Two-orbital bosons with pair exchange on the dice lattice at filling 1

Each site of the infinite dice lattice (a triangular array of A sites, with a B site in every triangle joined to its corners) holds any number of bosons a and b, with n = n_a + n_b. An A site (1/3 of all) has 6 neighbours, and a B site has 3 neighbours.
H = −Σ_⟨ij⟩ K_ij + Σ u_i, with K_ij = a_i†a_j + b_i†b_j + h.c. and u = 3n(n − 1) − ½(a†² + b†²)(a² + b²).
Bound e, the lowest energy per site at mean density ⟨n⟩ = 1.

Bounds and percentage ranges are rounded outwards (lower ends down, upper ends up). Gaps and other percentages come from the printed numbers.

Anderson's bound writes H as a sum of overlapping cluster Hamiltonians h, each at least its lowest level. A chemical potential handles the density: replacing u by v = u − 0.1n shifts e by −0.1. Each h conserves N = Σ n, so small N can be diagonalized (levels at or near the minimum are rounded down, to certified floors). For the tail of large N, h is bounded by a sum of one-site floors, since ±K_ij ≤ n_i + n_j, and (a†² + b†²)(a² + b²) ≤ n² gives u ≥ −3n + (5/2)n².
A bond, from A to B, has h = −K₁₂ + (1/6)v₁ + (1/3)v₂. For N = 0…4 the lowest levels are 0, −1.025, −1.6264, −1.616, −1.161. For whole n the floor is (5/12)n² − (91/60)n ≥ 0.6n − 2.6 on A and (5/6)n² − (61/30)n ≥ 0.6n − 29/15 on B, so h ≥ 0.6N − 68/15, which is at least −1.5334 from N = 5 on. So e ≥ 0.1 + 2 × (−1.6264) ≥ −3.153.

Trial states bound e from above. The best Gutzwiller product of one-site states that was found has probabilities P(0), P(1), … ≈ 0.187, 0.486, 0.271, 0.052, 0.004, <0.001, … with a condensate amplitude of 1.05 on A, and 0.285, 0.543, 0.158, 0.013, 0.001, <0.001, … with a condensate amplitude of 0.89 on B. From its unrounded amplitudes, on-site energy 1.3694 and hopping −3.7225 give e ≤ −2.353. Products of clusters of 2 and 1 sites, holding 1/6 of the bonds, give −2.362.

In the table, a cluster's bonds first have equal weights within a class, each with its share of its ends. Then each u, n and bond gets its own weight. The chemical potential is optimized for every entry. Sectors up to the listed N are certified one by one, on symmetric states, which hold the lowest level by Perron–Frobenius. Gaps from the reweighted bounds to −2.362 are relative to T = 3.72, the size of the hopping energy in the cluster product.
clusters | sites | N ≤ | states in the largest sector | e ≥ (equal) | e ≥ (reweighted) | gap | seconds
bonds | 2 | 18 | 1330 | −3.152 | −3.152 | 21% | 0.4
pairs of adjacent bonds | 3, 3 | 8 | 671 | −2.851 | −2.806 | 12% | 0.6
4-rings | 4 | 10 | 5408 | −2.736 | −2.736 | 10% | 0.7

At the optimum the 4-site cluster has N = 4 and 5 with weights 0.82 and 0.18. Thus −2.736 ≤ e ≤ −2.362, and the Gutzwiller bound is too high by 0.24% to 11% of T.

With the hopping scaled by s, using reweighted 4-rings:
s | e ≥ | Gutzwiller e ≤
1/4 | −0.244 | −0.044
1/2 | −0.924 | −0.632
3/4 | −1.794 | −1.449
5/4 | −3.714 | −3.302
3/2 | −4.713 | −4.278
2 | −6.748 | −6.277
As e is concave in s, the true hopping energy at s = 1 is at least (−6.748 + 2.362)/1 = −4.386 and at most (−2.362 + 0.924)/0.5 = −2.876.